A rotor, row by row in Fourier space

(a) A particle on a ring has H = p² + V on 2π-periodic functions, with p = −i d/dθ and V = −6 cos θ − (1/2) cos 3θ. Enclose its lowest energy E₀.
(b) As in (a), with V = −6 cos θ − 2 cos 3θ.
(c) As in (a), with V = −6 cos θ − 4 cos 3θ.

Bounds are rounded outwards (lower ones down, upper ones up). Gaps and percentages come from the rounded numbers as printed.

(a) On e^(inθ), H has the diagonal dₙ = n², with −3 at distance 1 and −1/4 at distance 3. For weights wₙ > 0, 2|ab| ≤ ta² + b²/t with t = wₘ/wₙ on each link shows that H ≥ E if (dₙ − E)wₙ ≥ Σ|Hₙₘ|wₘ, summed over m ≠ n, in every row. Start from w = 1 and raise the weights to the least integers that work.

For E = −14/3 the weights are 2, 3, 6, 8, 6, 3, 2 at n = −3, …, 3, and by symmetry half the rows suffice:
  n = 0: (14/3)·8 = 112/3 ≥ 3(6 + 6) + (1/4)(2 + 2) = 37
  n = 1: (17/3)·6 = 34 ≥ 3(8 + 3) + (1/4)(3 + 1) = 34
  n = 2: (26/3)·3 = 26 ≥ 3(6 + 2) + (1/4)(6 + 1) = 103/4
  n = 3: (41/3)·2 = 82/3 ≥ 3(3 + 1) + (1/4)(8 + 1) = 57/4
Further out w = 1, the left side is at least 62/3 and the right at most 43/4. So E₀ ≥ −14/3 > −4.667.

For E = −9/2 the weights are 2, 5, 16, 37, 50, 37, 16, 5, 2 at n = −4, …, 4, and by symmetry half the rows suffice:
  n = 0: (9/2)·50 = 225 ≥ 3(37 + 37) + (1/4)(5 + 5) = 449/2
  n = 1: (11/2)·37 = 407/2 ≥ 3(50 + 16) + (1/4)(16 + 2) = 405/2
  n = 2: (17/2)·16 = 136 ≥ 3(37 + 5) + (1/4)(37 + 1) = 271/2
  n = 3: (27/2)·5 = 135/2 ≥ 3(16 + 2) + (1/4)(50 + 1) = 267/4
  n = 4: (41/2)·2 = 41 ≥ 3(5 + 1) + (1/4)(37 + 1) = 55/2
Further out w = 1, the left side is at least 59/2 and the right at most 53/4. So E₀ ≥ −9/2 = −4.5.

The amplitudes 1, 3, 7, 9, 7, 3, 1 from n = −3 give E₀ ≤ [9 + 36 + 49 + 49 + 36 + 9 − 6(3 + 21 + 63 + 63 + 21 + 3) − (1/2)(9 + 21 + 21 + 9)]/(1 + 9 + 49 + 81 + 49 + 9 + 1) = −886/199 < −4.452.

So −4.500 ≤ E₀ ≤ −4.452, a gap of 2.4% of the zero-point energy (2.03). Numerically (uncertified) E₀ ≈ −4.4713. On the same scale the lower bounds −4.667 and −4.500 miss it by 9.6% and 1.4%, and the upper by 0.95%.

(b) On e^(inθ), H has the diagonal dₙ = n², with −3 at distance 1 and −1 at distance 3.

For E = −11/2 the weights are 2, 4, 7, 9, 7, 4, 2 at n = −3, …, 3, and by symmetry half the rows suffice:
  n = 0: (11/2)·9 = 99/2 ≥ 3(7 + 7) + (2 + 2) = 46
  n = 1: (13/2)·7 = 91/2 ≥ 3(9 + 4) + (4 + 1) = 44
  n = 2: (19/2)·4 = 38 ≥ 3(7 + 2) + (7 + 1) = 35
  n = 3: (29/2)·2 = 29 ≥ 3(4 + 1) + (9 + 1) = 25
Further out w = 1, the left side is at least 43/2 and the right at most 17. So E₀ ≥ −11/2 = −5.5.

For E = −41/8 the weights are 2, 4, 9, 17, 22, 17, 9, 4, 2 at n = −4, …, 4, and by symmetry half the rows suffice:
  n = 0: (41/8)·22 = 451/4 ≥ 3(17 + 17) + (4 + 4) = 110
  n = 1: (49/8)·17 = 833/8 ≥ 3(22 + 9) + (9 + 2) = 104
  n = 2: (73/8)·9 = 657/8 ≥ 3(17 + 4) + (17 + 1) = 81
  n = 3: (113/8)·4 = 113/2 ≥ 3(9 + 2) + (22 + 1) = 56
  n = 4: (169/8)·2 = 169/4 ≥ 3(4 + 1) + (17 + 1) = 33
Further out w = 1, the left side is at least 241/8 and the right at most 19. So E₀ ≥ −41/8 = −5.125.

The amplitudes 1, 2, 5, 9, 12, 9, 5, 2, 1 from n = −4 give E₀ ≤ [16 + 36 + 100 + 81 + 81 + 100 + 36 + 16 − 6(2 + 10 + 45 + 108 + 108 + 45 + 10 + 2) − 2(9 + 24 + 45 + 45 + 24 + 9)]/(1 + 4 + 25 + 81 + 144 + 81 + 25 + 4 + 1) = −913/183 < −4.989.

So −5.125 ≤ E₀ ≤ −4.989, a gap of 4.6% of the zero-point energy (2.98). Numerically (uncertified) E₀ ≈ −5.0165. On the same scale the lower bounds −5.500 and −5.125 miss it by 16% and 3.6%, and the upper by 0.92%.

(c) On e^(inθ), H has the diagonal dₙ = n², with −3 at distance 1 and −2 at distance 3.

For E = −13/2 the weights are 2, 3, 5, 8, 10, 8, 5, 3, 2 at n = −4, …, 4, and by symmetry half the rows suffice:
  n = 0: (13/2)·10 = 65 ≥ 3(8 + 8) + 2(3 + 3) = 60
  n = 1: (15/2)·8 = 60 ≥ 3(10 + 5) + 2(5 + 2) = 59
  n = 2: (21/2)·5 = 105/2 ≥ 3(8 + 3) + 2(8 + 1) = 51
  n = 3: (31/2)·3 = 93/2 ≥ 3(5 + 2) + 2(10 + 1) = 43
  n = 4: (45/2)·2 = 45 ≥ 3(3 + 1) + 2(8 + 1) = 30
Further out w = 1, the left side is at least 63/2 and the right at most 21. So E₀ ≥ −13/2 = −6.5.

For E = −49/8 the weights are 2, 4, 8, 15, 24, 29, 24, 15, 8, 4, 2 at n = −5, …, 5, and by symmetry half the rows suffice:
  n = 0: (49/8)·29 = 1421/8 ≥ 3(24 + 24) + 2(8 + 8) = 176
  n = 1: (57/8)·24 = 171 ≥ 3(29 + 15) + 2(15 + 4) = 170
  n = 2: (81/8)·15 = 1215/8 ≥ 3(24 + 8) + 2(24 + 2) = 148
  n = 3: (121/8)·8 = 121 ≥ 3(15 + 4) + 2(29 + 1) = 117
  n = 4: (177/8)·4 = 177/2 ≥ 3(8 + 2) + 2(24 + 1) = 80
  n = 5: (249/8)·2 = 249/4 ≥ 3(4 + 1) + 2(15 + 1) = 47
Further out w = 1, the left side is at least 337/8 and the right at most 27. So E₀ ≥ −49/8 = −6.125.

The amplitudes 1, 2, 4, 7, 12, 14, 12, 7, 4, 2, 1 from n = −5 give E₀ ≤ [25 + 64 + 144 + 196 + 144 + 144 + 196 + 144 + 64 + 25 − 6(2 + 8 + 28 + 84 + 168 + 168 + 84 + 28 + 8 + 2) − 4(7 + 24 + 56 + 84 + 84 + 56 + 24 + 7)]/(1 + 4 + 16 + 49 + 144 + 196 + 144 + 49 + 16 + 4 + 1) = −617/104 < −5.932.

So −6.125 ≤ E₀ ≤ −5.932, a gap of 4.8% of the zero-point energy (4.03). Numerically (uncertified) E₀ ≈ −5.9701. On the same scale the lower bounds −6.500 and −6.125 miss it by 13% and 3.8%, and the upper by 0.95%.